The first electron miniband of a nonpolar GaN/AlGaN superlattice with four layers in 5.7 nm

At zero in-plane momentum, an electron's envelope u(z) has H = −(d/dz) p (d/dz) + V, with p = (38.1/m) meV nm² for a relative mass m. These model layers repeat without end:

layer | material | d (nm) | V (meV) | m
1 | Al0.25Ga0.75N | 1 | 400 | 0.23
2 | GaN | 1.5 | 0 | 0.2
3 | Al0.25Ga0.75N | 1.2 | 400 | 0.23
4 | GaN | 2 | 0 | 0.2

Enclose miniband 1 for all Bloch vectors, in meV.

All bounds are rounded outwards (lower ones down, upper ones up). Widths, gaps and percentages come from the printed bounds.

A free (Neumann) cut lets u jump, so it can only lower the levels. A hard (Dirichlet) one forces u = 0, and can only raise them. Neither leaves any dependence on the Bloch vector. Cutting all four interfaces leaves boxes with levels V + p(jπ/d)², from j = 0 if free and j = 1 if hard. Here p ≈ 165.652, 190.50, 165.652, 190.50 and pπ²/d² ≈ 1634.9, 835.63, 1135.4, 470.04. Rounded outwards, the free levels start 0, 0 and the hard ones 471, 836.

Cutting through the middles of layers 1 and 3 leaves two wells.

between layers | lowest free levels ≥ | lowest hard levels ≤
1 and 3 | 140.7 | 295.8
3 and 1 | 109.0, 432.6 | 205.9, 823.1

Sorted, these put miniband 1 in [109.0, 205.9] and miniband 2 above 140.7, which doesn't separate them.

Each level is certified by a count. A layer's solution with end values u and w gives ⟨H − E⟩ = a(u² + w²) − 2buw, where q = √(|E − V|/p), a = pq cot qd and b = pq/sin qd (hyperbolic if E < V). Adding these forms gives an exact Schur complement, a cyclic matrix in which neighbouring interfaces couple by −b (the last by +b if u is antiperiodic). So the levels below E number Σ ⌊qd/π⌋, over layers with E > V, plus that matrix's negative pivots (Wittrick–Williams).

By Floquet theory the bottom of miniband 1 is the first periodic level. At E = 120.3, with p and q unrounded in the later columns:

layer | E − V | q | qd | a | b
1 | −279.7 | 1.2994 | 1.299 | 249.835 | 126.825
2 | 120.3 | 0.7947 | 1.192 | 60.253 | 162.934
3 | −279.7 | 1.2994 | 1.559 | 235.168 | 94.716
4 | 120.3 | 0.7947 | 1.589 | −2.807 | 151.410

From the interface before layer 1, the diagonal is 247.028, 310.088, 295.421, 232.361 and the corner entry −151.410. These rounded entries have pivots 247, 245, 187, 0.28, of the same signs as the exact ones, so the count is 0 + 0 = 0 and the bottom is above 120.3.

The top of miniband 1 is the first antiperiodic level. At E = 147.8:

layer | E − V | q | qd | a | b
1 | −252.2 | 1.2339 | 1.234 | 242.26 | 130.05
2 | 147.8 | 0.8808 | 1.321 | 42.77 | 173.16
3 | −252.2 | 1.2339 | 1.481 | 226.71 | 98.07
4 | 147.8 | 0.8808 | 1.762 | −32.42 | 170.90

From the interface before layer 1, the diagonal is 209.84, 285.03, 269.48, 194.29 and the corner entry 170.90. These rounded entries have pivots 210, 204, 123, −0.34, of the same signs as the exact ones, so the count is 0 + 1 = 1 and the top is below 147.8.

Bisecting on the same count gives the levels for each choice of cut:

cut at | bottom ≥ | top ≤ | excess over the last row's width | time
every interface | 0 | 471 | 1619% | –
every barrier | 109.0 | 205.9 | 254% | 0.1 s
middle of layer 1 only | 117.3 | 165.5 | 76% | 63 ms on average
middle of layer 2 only | 120.0 | 148.6 | 4.4% | –
middle of layer 3 only | 118.5 | 155.1 | 34% | –
middle of layer 4 only | 120.0 | 191.9 | 162% | –
no cut | 120.34 | 147.74 | – | 46 ms

The free cut in layer 1 loses about 3.0 at the bottom. Adding γu² just after it and subtracting γu² just before it changes nothing in the uncut crystal, but makes the bound 119.55 at γ = −21, 120.34 at γ = −41 and 115.40 at γ = −82 meV nm. These γ are chosen from the uncut crystal's edge state, as about half, once and twice its p(du/dz)/u ≈ −41.0 there.

With no cut, the bottom is also at most 120.35 and the top at least 147.73, so the width lies in [27.38, 27.40]. Miniband 2 starts in [192.90, 192.91], so the gap above lies in [45.16, 45.18].